Raising a 2-RDM bound without knowing the answer: 10 electrons in 8 orbitals of the molecule CN=C(N)N with its H6–C1–N2–C3 dihedral at 60°

The molecule C₂H₇N₃ (SMILES CN=C(N)N, with its heavy atoms numbered from the left), turned about its C1–N2 bond so that the dihedral H6–C1–N2–C3 is 60° (from 58°). Bond lengths in Å: C1–N2 1.44; C1–H7 1.09; C1–H8 1.10. We keep 10 electrons in 8 localized RHF/6-31G orbitals, and freeze the other 30. Filled in the mean field: 1 = σ(C1–N2), 2 = σ(C1–H7), 3 = σ(C1–H8), 4 = sp(N2), 5 = sp(N5). Empty: 6 = σ*(C1–H7), 7 = σ*(C1–N2), 8 = σ*(C1–H8).

H = Σ h_pq E_pq + ½ Σ (pq|rs)(E_pq E_rs − δ_qr E_ps), where E_pq = a_p†a_q + b_p†b_q, and a and b annihilate up and down electrons. Our bounds are for this finite model, defined by these rounded integrals, with h_pq = h_qp, (pq|rs) = (qp|rs) = (rs|pq) and all others zero. Repulsion integrals under 15 were replaced by their mean field. All energies are in millihartree.
h11 = −4530, h22 = −3797, h33 = −3757, h44 = −3626, h55 = −2620, h66 = −2959, h77 = −3546, h88 = −2895, h12 = −148, h13 = −109, h14 = −183, h15 = 2, h16 = −52, h17 = 1, h18 = −43, h23 = −145, h24 = 28, h25 = −2, h26 = −423, h27 = −110, h28 = −54, h34 = −44, h35 = 1, h36 = −58, h37 = −113, h38 = −462, h45 = −5, h46 = 2, h47 = 146, h48 = −1, h67 = 36, h68 = 39, h78 = 16
(11|11) = 738, (11|22) = 400, (11|33) = 396, (11|44) = 502, (11|55) = 210, (11|66) = 410, (11|77) = 672, (11|88) = 402, (22|22) = 682, (22|33) = 408, (22|44) = 251, (22|55) = 183, (22|66) = 629, (22|77) = 425, (22|88) = 412, (33|33) = 685, (33|44) = 266, (33|55) = 149, (33|66) = 419, (33|77) = 428, (33|88) = 635, (44|44) = 733, (44|55) = 201, (44|66) = 258, (44|77) = 492, (44|88) = 265, (55|55) = 652, (55|66) = 180, (55|77) = 201, (55|88) = 153, (66|66) = 628, (66|77) = 438, (66|88) = 423, (77|77) = 664, (77|88) = 433, (88|88) = 638
(12|12) = 15, (14|14) = 30, (16|16) = 16, (17|17) = 170, (18|18) = 15, (23|23) = 18, (26|26) = 157, (27|27) = 22, (28|28) = 20, (36|36) = 22, (37|37) = 23, (38|38) = 159, (47|47) = 30, (67|67) = 24, (68|68) = 21, (78|78) = 23
(11|12) = 19, (11|14) = 20, (11|17) = −58, (11|26) = 90, (11|27) = 33, (11|37) = 33, (11|38) = 94, (11|47) = −37, (11|68) = −24, (22|12) = 18, (22|16) = 26, (22|17) = 86, (22|23) = 20, (22|36) = 29, (22|38) = 96, (22|46) = −15, (22|47) = −23, (22|67) = 15, (22|78) = −22, (33|13) = 19, (33|17) = 88, (33|18) = 22, (33|23) = 21, (33|26) = 96, (33|28) = 27, (33|47) = −21, (33|48) = 18, (33|67) = −25, (33|78) = 17, (44|14) = 32, (44|17) = −141, (44|26) = 34, (44|27) = 21, (44|37) = 24, (44|38) = 30, (44|46) = 29, (44|48) = −35, (55|38) = 21, (66|16) = 19, (66|17) = 90, (66|36) = 21, (66|38) = 102, (66|47) = −23, (66|78) = −16, (77|14) = 15, (77|17) = −32, (77|26) = 103, (77|27) = 24, (77|37) = 25, (77|38) = 105, (77|47) = −31, (77|68) = −20, (88|17) = 91, (88|18) = 15, (88|26) = 101, (88|28) = 21, (88|47) = −22, (88|48) = 20, (88|67) = −19
(12|27) = 16, (12|67) = 15, (13|37) = 16, (13|78) = 15, (14|17) = −15, (14|47) = −24, (16|67) = 17, (17|26) = 38, (17|38) = 38, (17|48) = 15, (18|78) = 17, (23|28) = 17, (23|36) = 17, (23|68) = 16, (26|38) = 42, (27|67) = 19, (28|36) = 15, (28|68) = 18, (36|68) = 19, (37|78) = 19

We want a good lower bound on the energy E of the lowest singlet, and will compare with a trial state only at the end. The variational 2-RDM (two-electron reduced density matrix) lower bound, or bootstrap, is a semidefinite program. Its unknowns are the one- and two-body moments (expectation values), and it minimizes ⟨H⟩ under conditions that the true state meets. The moments that it finds, the minimizer, need not be those of any state. They can be taken real, and averaged over spin rotations. We start with the sum rules ⟨N⟩ = 10, ⟨E_pq N⟩ = 10⟨E_pq⟩ and ⟨S²⟩ = 0, and with ⟨O†O⟩ ≥ 0 for every O that removes two electrons (the P condition), adds two (Q) or moves one (G). At each step we try further conditions, going on to larger ones, up to a limit, if none gains much. We shortlist them by their results, and from that list keep the cheapest that gains at least three quarters as much as the best.

For orbital 1, say, n1 = E11, m1 = 2 − n1, S1 is its spin, and s1 and d1 project on single and double occupation. Numbers are computed in floating point unless they are called proved. Proved bounds are rounded outwards. Unproved energies and gains can be off by 1 in their last digit, as we round them so that they add up. Working uses the printed numbers, an expectation value given without working uses the unrounded moments, and a 0 may be a small number rounded.

Step 1. P, Q and G give −21487.147. We show a few of the moments, rounded, in units of 10⁻⁴.
moment | meaning | minimizer
n8 | electrons in σ*(C1–H8) | 212
m3 | holes in σ(C1–H8) | 211
n6 | electrons in σ*(C1–H7) | 206
m3n8 | holes in σ(C1–H8) times electrons in σ*(C1–H8) | 404
m2n6 | holes in σ(C1–H7) times electrons in σ*(C1–H7) | 390
m1n7 | holes in σ(C1–N2) times electrons in σ*(C1–N2) | 343
S1·S7 | spin correlation of σ(C1–N2) and σ*(C1–N2) | −11
S2·S6 | spin correlation of σ(C1–H7) and σ*(C1–H7) | −9
S3·S8 | spin correlation of σ(C1–H8) and σ*(C1–H8) | −9
E83² | a pair from σ(C1–H8) to σ*(C1–H8) | −1917
E62² | a pair from σ(C1–H7) to σ*(C1–H7) | −1880
E71² | a pair from σ(C1–N2) to σ*(C1–N2) | −1703

Erdahl's T1 condition is ⟨O†O + OO†⟩ ≥ 0 for any sum O of products of three annihilators. The three-body terms cancel. T2 is like T1, but for products of a creator followed by two annihilators. The negative eigenvalues of the whole T1 matrix, over spin orbitals, add up to −500 in those units, with most weight on products of the orbitals 368 (7%), 378 (7%), 236 (7%) and 238 (6%). Those of T2 add up to −2461, led by 7†26 (3%), 1†38 (3%), 7†38 (3%) and 8†17 (3%).

To find the numbered tests, we scan thousands of simple inequalities at the minimizer, and pick a few that it breaks, favouring short ones with a large estimated gain.

(1) The spin of σ(C1–H8) can't pair fully with σ(C1–N2), σ(C1–H7) and σ*(C1–H8) at once. They have spin j ≤ 3/2, and its product with a spin ½ is at least −(j + 1)/2. So S3·(S1 + S2 + S8) ≥ −(5/4) s3.
⟨(5/4) s3 + S1·S3 + S2·S3 + S3·S8⟩ = (5/4)(13) + (−5) + (−6) + (−9) = −3.75, which is impossible.

(2) This tests the amplitude for moving two electrons from σ(C1–H8) and σ*(C1–H7) to σ(C1–H7) and σ*(C1–H8) with the T2 operators u = E23a8, v = E68a8 and w = E32a8, writing (u,v) for ⟨u†v + vu†⟩.
(u,u) = ⟨m3 − ½ m2m3 + ½ m2n8 − ½ m3n8 − 2 S2·S3⟩ = 211 − ½(54) + ½(57) − ½(404) − 2(−6) = 22.5
(v,v) = ⟨½ n6 + d8 − ½ n6n8⟩ = ½(206) + 98 − ½(57) = 172.5
(w,w) = ⟨m2 − ½ m2m3 − ½ m2n8 + ½ m3n8 − 2 S2·S3⟩ = 205 − ½(54) − ½(57) + ½(404) − 2(−6) = 363.5
(u,v) = ⟨½ E23E86⟩ = ½(−164) = −82
(u,w) = ⟨E32²⟩ = 40
(v,w) = ⟨½ E32E86⟩ = ½(−12) = −6
For O = 8u + 4v − w, (O,O) = 64(22.5) + 16(172.5) + 363.5 + 64(−82) − 16(40) − 8(−6) = −1276.5, which is impossible.

T2′ extends T2 by letting each of its two squares add its own single annihilators, on any of the same orbitals, to O. Braces limit O to some orbitals. Three sets in braces give the orbitals for each of O's three factors. Doublet or quartet limits O to that spin. We can ask that a few orbitals have a positive reduced density matrix, with only the electron numbers and spins that the other orbitals can complete. Its higher moments are new unknowns, shared with any other condition on those orbitals. A triangle inequality says that the probabilities of an occupation pattern on three spin orbitals and of its opposite have a nonnegative sum.
A condition's cost is its number of Lagrange multipliers: one for an equation or inequality, and r(r + 1)/2 for each spin block with r rows, which makes 6304 for P, Q and G. Its least eigenvalue is that of its matrix at the current minimizer, in the moments' units, with a row for each distinct product of operators. Its gain is the rise in the bound when we add it and solve again. A density matrix has a row for each allowed state. Higher moments are chosen to make the least eigenvalue as large as possible, even where kept conditions share them.
To search for good orbitals for a type of condition, we estimate the gains of many choices, solve with up to three of the most promising, and list the best. Other candidates may just take the orbitals of a numbered test. In all we solve with 12 conditions, and list 8.
condition | cost | least eigenvalue | gain
(1) alone | 1 | – | 0.012
T2 on {2,3,6}†{8}{2,3,8} | 141 | −10 | 0.324
quartet T1 on {1,2,3,6,7,8} | 210 | −5.4 | 0.144
density matrices of {1,3,8} and {3,7,8} | 210 | −0.87 | 0.348
T2′ on {2,6}†{2,3}{3,8} | 274 | −15 | 0.273
T2 on {3,6,8}†{2,6}{3,6} | 276 | −14 | 0.334
density matrix of {2,3,6,8} | 902 | −0.46 | 1.125
all triangle inequalities | 1120 | −0.37 | 0.002
We keep the density matrix of {2,3,6,8}, and the bound rises to −21486.022.

Step 2. From here on we mostly pick moments that have changed a lot, or that a test below depends on.
moment | meaning | last minimizer | minimizer
m2m3 | holes in σ(C1–H7) times holes in σ(C1–H8) | 54 | 23
m2n8 | holes in σ(C1–H7) times electrons in σ*(C1–H8) | 57 | 28
n6n8 | electrons in σ*(C1–H7) times electrons in σ*(C1–H8) | 57 | 24
E32 | an electron from σ(C1–H7) to σ(C1–H8) | 26 | 31
E71² | a pair from σ(C1–N2) to σ*(C1–N2) | −1703 | −1711

The negative eigenvalues of T1 add up to −436, led by 378 (8%), 126 (8%), 127 (8%) and 368 (7%). Those of T2 add up to −1899, led by 8†17 (3%), 7†26 (3%), 1†38 (3%) and 6†17 (3%).

We solve with 16 conditions, and list 9.
condition | cost | least eigenvalue | gain
density matrices of {1,3,8} and {3,7,8} | 210 | −0.63 | 0.178
T1 on {1,2,6,7} | 220 | −12 | 0.227
density matrices of {1,3,7}, {1,3,8}, {1,6,7} and {2,6,7} | 420 | −0.67 | 0.339
quartet T1 on {1,2,3,4,6,7,8} | 630 | −7.7 | 0.195
T1 on {1,7}{1,2,3,7}{2,3,6,7,8} | 1008 | −15 | 0.524
T2′ on {1,2,6}†{1,2}{1,2,6,7} | 1110 | −8.8 | 0.214
T1 on {1,2,7,8}{1,3,6,7,8}{2,3,6,7,8} | 2556 | −16 | 1.004
T1 on {1,2,3,6,7,8} | 2695 | −16 | 1.018
T2′ on {1,2,3,6,7}†{6,7}{1,2,6,7} | 2810 | −19 | 0.337
We keep T1 on {1,2,7,8}{1,3,6,7,8}{2,3,6,7,8}, and the bound rises to −21485.018.

Step 3.
moment | meaning | last minimizer | minimizer
m1m3 | holes in σ(C1–N2) times holes in σ(C1–H8) | 51 | 21
m3n7 | holes in σ(C1–H8) times electrons in σ*(C1–N2) | 61 | 31
n6n7 | electrons in σ*(C1–H7) times electrons in σ*(C1–N2) | 59 | 29
E74² | a pair from sp(N2) to σ*(C1–N2) | −395 | −447
E87² | a pair from σ*(C1–N2) to σ*(C1–H8) | 65 | 37

The negative eigenvalues of T1 add up to −78, led by 468 (10%), 268 (8%), 177 (8%) and 117 (8%). Those of T2 add up to −556, led by 3†48 (4%), 8†38 (3%), 1†48 (3%) and 2†26 (3%).

We solve with 15 conditions, and list 11.
condition | cost | least eigenvalue | gain
density matrix of {1,3,7,8} | 902 | −0.07 | 0.076
T1 on {1,2,3,4,7,8} | 2695 | −4.0 | 0.179
T1 on {1,2,3,6,7,8} | 2695 | −0.82 | 0.014
T2′ on {1,3,4,7}†{1,7,8}{3,4,7} | 3609 | −2.6 | 0.036
T2 on {1,3,4,7,8}†{7,8}{1,3,4,7,8} | 3870 | −2.8 | 0.045
T1 on {1,2,3,4,5,7,8} | 6958 | −4.0 | 0.179
quartet T2 on {1,2,3,4,6,8}†{1,3,4,6,7,8}{2,3,4,6,7,8} | 8001 | −5.1 | 0.294
T2 on {1,2,3,4,7,8}†{4,7,8}{1,3,4,7,8} | 9486 | −3.8 | 0.113
all of T1 | 15792 | −5.6 | 0.339
T2 on {1,2,3,4,7,8}†{2,3,4,7}{1,3,4,7,8} | 20961 | −4.0 | 0.145
T2′ on {1,2,3,4,8}†{3,6,7,8}{1,2,3,4,8} | 22570 | −7.7 | 0.291
The last addition has cut the gain of T1 on {1,2,3,6,7,8} from 1.018 to 0.014. We keep quartet T2 on {1,2,3,4,6,8}†{1,3,4,6,7,8}{2,3,4,6,7,8}, and the bound rises to −21484.724.

Step 4.
moment | meaning | last minimizer | minimizer
m3m4 | holes in σ(C1–H8) times holes in sp(N2) | 13 | 4
m4n8 | holes in sp(N2) times electrons in σ*(C1–H8) | 19 | 7
n7n8 | electrons in σ*(C1–N2) times electrons in σ*(C1–H8) | 36 | 24
E41² | a pair from σ(C1–N2) to sp(N2) | 36 | 33
E62E83 | electrons from σ(C1–H7) to σ*(C1–H7) and from σ(C1–H8) to σ*(C1–H8) | −574 | −591

The negative eigenvalues of T1 add up to −15, led by 177 (30%), 117 (13%), 477 (7%) and 368 (6%).

We solve with 6 conditions, and list 4.
condition | cost | least eigenvalue | gain
density matrix of {1,4,7,8} | 902 | −0.03 | 0.028
quartet T1 | 1596 | −0.26 | 0.004
T1 on {1,2,3,4,6,7,8} | 6958 | −2.6 | 0.142
all of T1 | 15792 | −2.6 | 0.142
We keep T1 on {1,2,3,4,6,7,8}, and the bound rises to −21484.582.

We stop here, as the conditions' gains have become small next to their total so far.

How much is still missing? The bound has risen by 2.565, while the sum of T2's negative eigenvalues, in units of 10⁻⁴, has gone from −2461 to −55. But that sum can't see what T2 itself misses, so a small one doesn't mean a small gap. To know, we need an upper bound.
A configuration lists the number of electrons in each orbital. The upper bound comes from a trial state, here the lowest singlet eigenvector, at −21484.211. Its main configurations, with their weights rounded down, are 22222000 97.2%, 22022002 0.83%, 20222200 0.79%, 02222020 0.69%, 21122101 0.12%, 11222110 0.08%. So the gap was 2.936 and is now 0.371, with 87% of it closed.

These four additions cost 18417. Leaving out each addition in turn would lose 0.013, 0.000, 0.097 and 0.142. So T1 on {1,2,7,8}{1,3,6,7,8}{2,3,6,7,8} could now be dropped. For comparison, P, Q and G would leave 0.527 with all of T1 at a cost of 15792, or 0.035 with all of T2′ at a cost of 164856.

For the conditions that we kept, the Lagrange multipliers write H as a constant plus terms with nonnegative expectation values (a sum-of-squares certificate, too long to print). Rounding them and the trial state, checking in exact arithmetic and rounding the result outwards proves −21484.582 ≤ E ≤ −21484.211.
Evaluating the certificate in the trial state shows where the remaining gap is, rounded so as to add up: 0.003 in P, 0.035 in Q, 0.198 in G, 0.013 in the density matrix of {2,3,6,8}, 0.070 in quartet T2 on {1,2,3,4,6,8}†{1,3,4,6,7,8}{2,3,4,6,7,8} and 0.052 in T1 on {1,2,3,4,6,7,8}. The other condition has under 0.001.